Sharing out the kinetic energy in He₄H₃¹⁰⁺ as a piece of the simple cubic lattice

Nuclei 1–7, of charges 2, 2, 1, 1, 1, 2, 2, are fixed at (0,0,1), (0,1,1), (1,0,0), (1,1,0), (1,1,1), (2,0,1) and (2,1,1), in units of 0.6. An electron in ℝ³, at distances r₁, …, r₇ from them, has H = −½Δ − 2/r₁ − 2/r₂ − 1/r₃ − 1/r₄ − 1/r₅ − 2/r₆ − 2/r₇ in atomic units. How well do fragments of fewer than 7 nuclei bound its ground energy E from below?

Bounds are rounded outwards (lower ones down, upper ones up). Gaps, and the percentages of them closed, come from the printed bounds.

The point group Cs makes the sites within {1,6} and {2,7} equivalent. The distances are
site | to 1 | to 2 | to 3 | to 4 | to 5 | to 6 | to 7
1 | 0 | 0.6 | 0.849 | 1.04 | 0.849 | 1.2 | 1.34
2 | 0.6 | 0 | 1.04 | 0.849 | 0.6 | 1.34 | 1.2
3 | 0.849 | 1.04 | 0 | 0.6 | 0.849 | 0.849 | 1.04
4 | 1.04 | 0.849 | 0.6 | 0 | 0.6 | 1.04 | 0.849
5 | 0.849 | 0.6 | 0.849 | 0.6 | 0 | 0.849 | 0.6

If H is an average of Hamiltonians with charges on fewer sites, E is at least the average of their ground energies, since H's ground state is a trial state for each of these fragments. If each fragment's weight is shared among its images under Cs, it's enough to match the total charges 4 on {1,6}, 4 on {2,7}, 1 on {3}, 1 on {4} and 1 on {5}. Single atoms do best with charge 11 each and the weights 4/11, 4/11, 1/11, 1/11 and 1/11, which gives E ≥ −60.5. For more sites, a search with linear programs picks weights, and charges in steps of 0.5. Beyond pairs it skips some sets of sites, favouring the most spread out. Pairs are certified in spheroidal coordinates, larger fragments by Birman–Schwinger.

With nearest-neighbour pairs:
−½Δ − 6/r₁ − 5/r₂ (sites 0.6 apart) ≥ −27.14, weight 2/3
−½Δ − 5/r₂ − 6/r₅ (sites 0.6 apart) ≥ −27.14, weight 2/15
−½Δ − 6/r₃ − 5/r₄ (sites 0.6 apart) ≥ −27.14, weight 1/6
−½Δ − 5/r₄ − 6/r₅ (sites 0.6 apart) ≥ −27.14, weight 1/30
The charges add up: (2/3)(6) = 4 on {1,6}; (2/3)(5) + (2/15)(5) = 4 on {2,7}; (1/6)(6) = 1 on {3}; (1/6)(5) + (1/30)(5) = 1 on {4}; (2/15)(6) + (1/30)(6) = 1 on {5}. So E ≥ −(2/3)(27.14) − (2/15)(27.14) − (1/6)(27.14) − (1/30)(27.14) ≥ −27.14.

With all pairs:
−½Δ − 5.5/r₁ − 5.5/r₄ (sites 1.04 apart) ≥ −20.87, weight 2/11
−½Δ − 5.5/r₁ − 5.5/r₇ (sites 1.34 apart) ≥ −19.36, weight 6/11
−½Δ − 5.5/r₂ − 5.5/r₇ (sites 1.2 apart) ≥ −19.94, weight 1/11
−½Δ − 5.5/r₃ − 5.5/r₅ (sites 0.849 apart) ≥ −22.53, weight 2/11
The charges add up: (2/11)(5.5) + (6/11)(5.5) = 4 on {1,6}; (6/11)(5.5) + (1/11)(11) = 4 on {2,7}; (2/11)(5.5) = 1 on {3}; (2/11)(5.5) = 1 on {4}; (2/11)(5.5) = 1 on {5}. So E ≥ −(2/11)(20.87) − (6/11)(19.36) − (1/11)(19.94) − (2/11)(22.53) ≥ −20.27.

With triples:
−½Δ − 3/r₁ − 3/r₂ − 4/r₇ (sites 0.6, 1.34, 1.2 apart) ≥ −13.84, weight 37/392
−½Δ − 4/r₁ − 3.5/r₄ − 4/r₆ (sites 1.04, 1.2, 1.04 apart) ≥ −15.74, weight 19/686
−½Δ − 4/r₁ − 3/r₄ − 3.5/r₇ (sites 1.04, 1.34, 0.849 apart) ≥ −14.20, weight 59/196
−½Δ − 3.5/r₁ − 3/r₅ − 3.5/r₆ (sites 0.849, 1.2, 0.849 apart) ≥ −14.16, weight 15/392
−½Δ − 4/r₁ − 3.5/r₅ − 4/r₆ ≥ −17.14, weight 347/1372
−½Δ − 4/r₂ − 3.5/r₃ − 4/r₇ (sites 1.04, 1.2, 1.04 apart) ≥ −15.74, weight 2/7
The charges add up: (37/392)(3) + (19/686)(8) + (59/196)(4) + (15/392)(7) + (347/1372)(8) = 4 on {1,6}; (37/392)(7) + (59/196)(3.5) + (2/7)(8) = 4 on {2,7}; (2/7)(3.5) = 1 on {3}; (19/686)(3.5) + (59/196)(3) = 1 on {4}; (15/392)(3) + (347/1372)(3.5) = 1 on {5}. So E ≥ −(37/392)(13.84) − (19/686)(15.74) − (59/196)(14.20) − (15/392)(14.16) − (347/1372)(17.14) − (2/7)(15.74) ≥ −15.40.

With quadruples:
−½Δ − 2/r₁ − 2.5/r₂ − 2.5/r₃ − 3.5/r₇ (sites 0.6, 0.849, 1.34, 1.04, 1.2, 1.04 apart) ≥ −13.22, weight 14/65
−½Δ − 2.5/r₁ − 2.5/r₂ − 2.5/r₄ − 3.5/r₇ (sites 0.6, 1.04, 1.34, 0.849, 1.2, 0.849 apart) ≥ −14.48, weight 12/65
−½Δ − 2.5/r₁ − 2.5/r₂ − 2.5/r₆ − 2.5/r₇ (sites 0.6, 1.2, 1.34, 1.34, 1.2, 0.6 apart) ≥ −12.46, weight 2/13
−½Δ − 3/r₁ − 3/r₂ − 3/r₆ − 3/r₇ ≥ −15.83, weight 3/65
−½Δ − 3/r₁ − 2.5/r₃ − 2.5/r₅ − 3/r₇ (sites 0.849, 0.849, 1.34, 0.849, 1.04, 0.6 apart) ≥ −15.30, weight 12/65
−½Δ − 3.5/r₁ − 2.5/r₄ − 2.5/r₅ − 3.5/r₆ (sites 1.04, 0.849, 1.2, 0.6, 1.04, 0.849 apart) ≥ −16.63, weight 14/65
The charges add up: (14/65)(2) + (12/65)(2.5) + (2/13)(5) + (3/65)(6) + (12/65)(3) + (14/65)(7) = 4 on {1,6}; (14/65)(6) + (12/65)(6) + (2/13)(5) + (3/65)(6) + (12/65)(3) = 4 on {2,7}; (14/65)(2.5) + (12/65)(2.5) = 1 on {3}; (12/65)(2.5) + (14/65)(2.5) = 1 on {4}; (12/65)(2.5) + (14/65)(2.5) = 1 on {5}. So E ≥ −(14/65)(13.22) − (12/65)(14.48) − (2/13)(12.46) − (3/65)(15.83) − (12/65)(15.30) − (14/65)(16.63) ≥ −14.58.

All 7 nuclei together, with 9 Sturmian shells each, give −13.753 ≤ E ≤ −13.726 in 1.8 s. Gaps are measured from −13.726.
fragments | site sets tried | lower | gap/(−E) | previous gap closed | added time
atoms | 5 | −60.5 | 341% | – | –
nearest-neighbour pairs | 4 | −27.14 | 98% | 71% | 0.6 s
all pairs | 13 | −20.27 | 48% | 51% | 0.4 s
triples | 10 | −15.40 | 12% | 74% | 45 s
quadruples | 9 | −14.58 | 6.2% | 49% | 36 s

By weight, the chosen pairs are 1.18 apart, against 0.894 over all 21 pairs. Searching again without one pair and its equivalents takes −20.27 to −20.58 for {1,7}, −20.57 for {1,4}, −20.54 for {3,5} and −20.37 for {2,7}. The pair bound lets each fragment choose its own state, with these uncertified moments:
state | ⟨−½Δ⟩ | ⟨1/r⟩ at 1,6 | ⟨1/r⟩ at 2,7 | ⟨1/r⟩ at 3 | ⟨1/r⟩ at 4 | ⟨1/r⟩ at 5
{1,4}, charges 5.5, 5.5 | 13.7 | 3.14 | – | – | 3.14 | –
{1,7}, charges 5.5, 5.5 | 14.5 | 3.08 | 3.08 | – | – | –
{2,7}, charges 5.5, 5.5 | 14.2 | – | 3.10 | – | – | –
{3,5}, charges 5.5, 5.5 | 13.2 | – | – | 3.25 | – | 3.25
all 7 | 3.3 | 1.45 | 1.58 | 1.40 | 1.52 | 2.03
On average they pay 14.1 of kinetic energy for 34.4 of attraction, where the real state pays 3.3 for 17.0.